A donor in a parabolic wire and a transverse magnetic field

The confinement has ω_x = 2 and ω_z = 2, and B = 2 lies along z. In effective atomic units and without spin, H = ½(p + A)² + 2x² + 2z² − 1/r, with A = (0, 2x, 0). Enclose E, the lowest level with even parity under (x, y) → (−x, −y) and odd parity under z → −z, in the 3D continuum.

Bounds, including intermediate ones, are rounded outwards (lower ones down, upper ones up). Gaps and percentages come from the printed numbers.

Expanded, H = H₀ − 1/r with H₀ = ½p² + 4x² + 2z² + 2x p_y. Its normal modes have Ω⁴ − 8Ω² = 0, or Ω = 0 and 2.828; Ω = 2 along z, with one quantum of 2 for the odd parity. So its spectrum in the sector starts at E₀ ≈ 4.414.

By the diamagnetic inequality in the half-space z > 0, 0.105(p + A)² − 1/r ≥ −0.125/0.21. The rest of H is at least 3.8556, so E ≥ 3.2603. Giving 0.11p² to the attraction puts its level n = 2 at −0.125/0.22. Then H₀ − 0.11p² has Ω⁴ − 6.24Ω² = 0, or Ω = 0 and 2.49800; Ω = 1.76635 along z, with one quantum of 1.76635 for the odd parity, so it's at least 3.8985. Together, E ≥ 3.3303. From above, the trial function r e^(−λr) with nℓ, m = 2p, 0 has ⟨H⟩ = 0.5λ² − 0.5λ + 15/λ², and λ = 2.5 gives E ≤ 4.275.

To prove E ≥ ε, show that H − ε has no negative eigenvalue. For a share t of the kinetic energy, write H − ε = [t(p² + λ²)/2 − 1/r] + W. The bracket is diagonal in the Sturmians, which are Coulomb functions with the common exponent λ and ⟨1/r⟩ = 1. Its entries are tλn − 1, with n = radial nodes + ℓ + 1, so only the first few are negative. If W ≥ 0, then W ≥ WP(PWP)⁻¹PW for any projector P (Aronszajn), and with P on a few Sturmians that leaves a finite matrix. For one function φ, with w = ⟨s, Wφ⟩ on each Sturmian s, the determinant changes sign, so that one negative eigenvalue is lifted, if ⟨φ, Wφ⟩ + Σw²/(tλn − 1) < 0. Sturmians left out of a table have w = 0.

Take t = 0.146, λ = 3 and ε = 3.42. Then H₀ − 0.073p² has Ω⁴ − 6.832Ω² = 0, or Ω = 0 and 2.6138; Ω = 1.8482 along z, with one quantum of 1.8482 for the odd parity, so it's at least 4.0792. That is at least ε + tλ²/2 = 4.077, so W ≥ 0. For the single Sturmian φ with nℓ, m = 2p, 0,
  Wφ = [5.124/r − 7.92 + 4x² + 2z² + 2x p_y]φ.
The table has each operator's element between s and φ at λ = 1. By scaling, w is their sum with the weights −7.92/3 = −2.64, 4/3³ ≈ 0.148148, 2/3³ ≈ 0.0740741 and 2/3 ≈ 0.666667, plus 5.124 for s = φ.
s (nℓ, m) | overlap | x² | z² | x p_y | w | tλn − 1 | w²/(tλn − 1)
2p, 0 | 2 | 3 | 9 | 0 | 0.9551 | −0.124 | −7.357
3p, 0 | −1 | −9/2 | −27/2 | 0 | 0.9733 | 0.314 | 3.017
4p, 0 | 0 | 9√10/10 | 27√10/10 | 0 | 1.054 | 0.752 | 1.477
4f, 2 | 0 | 2√3 | 0 | √3/2 | 1.091 | 0.752 | 1.583
4f, 0 | 0 | −6√10/5 | 12√10/5 | 0 | 0 | 0.752 | 0
4f, −2 | 0 | 2√3 | 0 | −√3/2 | −0.06415 | 0.752 | 0.0055
5p, 0 | 0 | −3√5/10 | −9√5/10 | 0 | −0.2485 | 1.19 | 0.05189
5f, 2 | 0 | −√6/2 | 0 | 0 | −0.1814 | 1.19 | 0.02765
5f, 0 | 0 | 3√5/5 | −6√5/5 | 0 | 0 | 1.19 | 0
5f, −2 | 0 | −√6/2 | 0 | 0 | −0.1814 | 1.19 | 0.02765
The last column and ⟨φ, Wφ⟩ = 0.9551 add up to −0.21 < 0. That lifts the bracket's only negative entry, so E ≥ 3.42.

Now P takes all Sturmians with n ≤ N. The upper bound is Rayleigh–Ritz's in the same shells, with its own λ, and both are checked in interval arithmetic.
N | functions | λ | t | lower | upper | gap/binding | seconds, given λ
2 | 1 | 2.9 | 0.152 | 3.42 | 4.28 | 0.97 | 0.02
3 | 2 | 2.3 | 0.195 | 3.438 | 3.98 | 0.61 | 0.02
4 | 6 | 3 | 0.14 | 3.463 | 3.68 | 0.25 | 0.01
6 | 19 | 4 | 0.09 | 3.484 | 3.570 | 0.097 | 0.02
8 | 44 | 4 | 0.087 | 3.511 | 3.5394 | 0.032 | 0.02
11 | 110 | 4 | 0.086 | 3.5255 | 3.5330 | 0.0085 | 0.07
15 | 280 | 4 | 0.086 | 3.53031 | 3.53128 | 0.0011 | 0.2
18 | 489 | 5 | 0.059 | 3.53099 | 3.53115 | 1.8e-4 | 0.8
With E₀ ≈ 4.414214, the binding energy obeys 0.88306 ≤ E₀ − E ≤ 0.88323, and relative gaps use its lower end. The earlier lower bounds fall short of the best upper one by 31% (diamagnetic inequality), 23% (shared kinetic energy) and 13% (one-function projection).

Keeping only the lowest angular momenta, at N = 15 and the same λ, with t searched afresh:
max ℓ | its weight in ψ at N = 18 (uncertified) | lower | upper
1 | 0.8910 | 3.42 | 3.90
3 | 0.0913 | 3.479 | 3.610
5 | 0.0144 | 3.505 | 3.552
7 | 0.0027 | 3.520 | 3.5370
9 | 5.4e-4 | 3.5267 | 3.5329

The best Ritz function's moments (uncertified), with the first trial's in brackets, are ⟨1/r⟩ ≈ 1.03 (1.25), ⟨x²⟩ ≈ 0.186 (0.240), ⟨y²⟩ ≈ 0.609 (0.240), ⟨z²⟩ ≈ 0.684 (0.720) and ⟨L_z⟩ ≈ 0.195 (0).

Other levels, bounded the same way:
sector | level | lower | upper | level − E ≥ | ≤
even m, even in z | 1 | 0.96355 | 0.96365 | −2.56760 | −2.56734
odd m, even in z | 1 | 1.885 | 1.898 | −1.647 | −1.632

Varying B:
B | E₀ | binding at least | at most
0.7 | 4.059 | 0.80326 | 0.80381
1.4 | 4.221 | 0.84203 | 0.84272
2 | 4.414 | 0.88306 | 0.88323
2.8 | 4.720 | 0.9378 | 0.9393